Moment hierarchy for a compass-type model on the J₁–J₂–J₃ honeycomb lattice, K = (−1, −0.2, −0.5)

Spins 1/2 with Pauli matrices σ = (X, Y, Z) sit on the infinite J₁–J₂–J₃ honeycomb lattice. Its 2D cell has two sites (A1, A2), and A2(−1,0) is A2 shifted by (−1,0) cells. Each cell's twelve bonds form three symmetry classes:
class 1, K₁ = −1: x-bonds A1–A2, A1–A2(−1,0), A1–A2(0,−1) (first neighbours, making a connected net)
class 2, K₂ = −0.2: x-bonds A1–A1(1,0), A1–A1(0,1), A1–A1(1,−1), A2–A2(1,0), A2–A2(0,1), A2–A2(1,−1) (second neighbours, making separate nets)
class 3, K₃ = −0.5: y-bonds A1–A2(1,−1), A1–A2(−1,1), A1–A2(−1,−1) (third neighbours, making separate nets)
H = Σ K σᵞᵢσᵞⱼ counts each bond once. Here γ is the bond's own axis. Bound the ground-state energy per site, e.

Bounds and proved ranges are rounded outwards (lower ends down, upper ends up). Gaps and percentages come from the printed numbers.

Let k₁, k₂, k₃ be the means of ⟨σᵞσᵞ⟩ over each class. Then e = −1.5 k₁ − 0.6 k₂ − 0.75 k₃. A site's half of its bonds splits by axis into anticommuting sums, with norms (2.1, 0.75) at A1. Their squares add, so e ≥ −√(2.1² + 0.75²) ≥ −2.2300.

Any state bounds e from above. These repeat a unit along the given cell vectors, perhaps with commuting or disjoint gates on top, so that interval arithmetic can evaluate them on the infinite lattice.
optimized unit | repeated by | e ≤
two unentangled spins | (1,0) (0,1) | −2.1 + 10⁻⁶
two spins with 12 commuting gates exp(−iθSᶻSᶻ), one a bond, in local axes | (1,0) (0,1) | −2.1222
one 16-site cluster | (3,−2) (1,2) | −2.1111
one 16-site cluster joined by four 4-site gates | (3,−2) (1,2) | −2.1159

The matrix ⟨P†Q⟩ over any list of operators is positive semidefinite in every state. A ground state averaged over symmetries keeps its energy, so entries can be equated under translations and 12 point operations, and many vanish or coincide by spin symmetries and time reversal. Optimizing over the remaining entries, or moments, is a semidefinite program, whose dual certificate is verified in interval arithmetic. The list is centred on A1, with 1 included, and reach is the sum of an operator's sites' distances from the centre, in bonds. For example, with A1, A2, A1(1,0), A2(1,−1) as sites 0 to 3, the matrix's real part includes
P \ Q | X₀ | X₁ | X₂ | iZ₀Y₃
X₀ | 1 | k₁ | k₂ | k₃
X₁ | k₁ | 1 | k₁ | 0
X₂ | k₂ | k₁ | 1 | 0
iZ₀Y₃ | k₃ | 0 | 0 | 1

rung | operators added (how many) | moments | e ≥ | relative gap to −2.1222 | uncertified k₁, k₂, k₃ | seconds
1 | X, Y, Z to reach 1 (39); H's own bond strings to reach 1 (12) | 11 | −2.1890 | 3.1% | 0.96, 0.96, 0.24 | <0.1
2 | X, Y, Z to reach 2 (111); H's own bond strings to reach 2 (45) | 89 | −2.1890 | 3.1% | 0.96, 0.96, 0.24 | <0.1
3 | other Pauli strings on bonds to reach 2 (360) | 238 | −2.1253 | 0.15% | 0.99, 0.99, 0.07 | 0.2
4 | products of spins two steps apart to reach 2 (513) | 1101 | −2.1234 | 0.057% | 0.99, 0.99, 0.06 | 1
5 | three-spin products to reach 2 (1782) | 1101 | −2.1226 | 0.019% | 0.99, 0.99, 0.06 | 2
6 | X, Y, Z to reach 4 (363); H's own bond strings to reach 4 (165); other Pauli strings on bonds to reach 4 (1320) | 6537 | −2.1226 | 0.019% | 0.99, 0.99, 0.06 | 99
Three-spin products live on connected triples.

Starting from rung 5's −2.1226, each group of operators is either dropped or extended by one shell, and the extensions' gains were used to choose rung 6:
operators | e ≥ if dropped | next reach (how many) | moments | e ≥ if extended
X, Y, Z | −2.1226 | 3 (219) | 2580 | −2.1226
H's own bond strings | −2.1226 | 3 (111) | 1475 | −2.1226
other Pauli strings on bonds | −2.1227 | 3 (888) | 2129 | −2.1226
products of spins two steps apart | −2.1230 | 3 (1485) | 2912 | −2.1226
three-spin products | −2.1234 | not run | – | –

Rung 5 raises the −2.2300 found by hand to −2.1226, with a separate certificate that isn't printed. So −2.1226 ≤ e ≤ −2.1222. Diagonalizing 16 sites with periods (3,−2) (1,2) gives an uncertified −2.1227, which the lower bound rules out for the infinite lattice. Minimizing and maximizing a mean under rung 5 and e ≤ −2.1222 bounds it too.
symmetry-averaged mean | rung 6, uncertified | best trial state | proved range
k₁ | 0.989 | 0.989 | 0.985 to 0.992
k₂ | 0.989 | 0.989 | 0.985 to 0.992
k₃ | 0.061 | 0.059 | 0.052 to 0.070

At other values of K₂, rung 5 and a state with commuting gates, its repeating unit and angles chosen afresh for each row, give these bounds, beside the rung's uncertified means:
K₂ | e ≥ | e ≤ | relative gap | k₁ | k₂ | k₃
−0.8 | −3.9121 | −3.9120 | 0.0026% | 1.00 | 1.00 | 0.03
−0.6 | −3.3143 | −3.3141 | 0.0060% | 1.00 | 1.00 | 0.04
−0.4 | −2.7175 | −2.7173 | 0.0074% | 0.99 | 0.99 | 0.05
0 | −1.5322 | −1.5310 | 0.078% | 0.98 | 0.98 | 0.09
0.2 | −1.0248 | −0.9510 | 7.8% | 0.40 | 0.10 | 0.64
0.6 | −1.2092 | −1.1420 | 5.9% | 0.28 | −0.28 | 0.38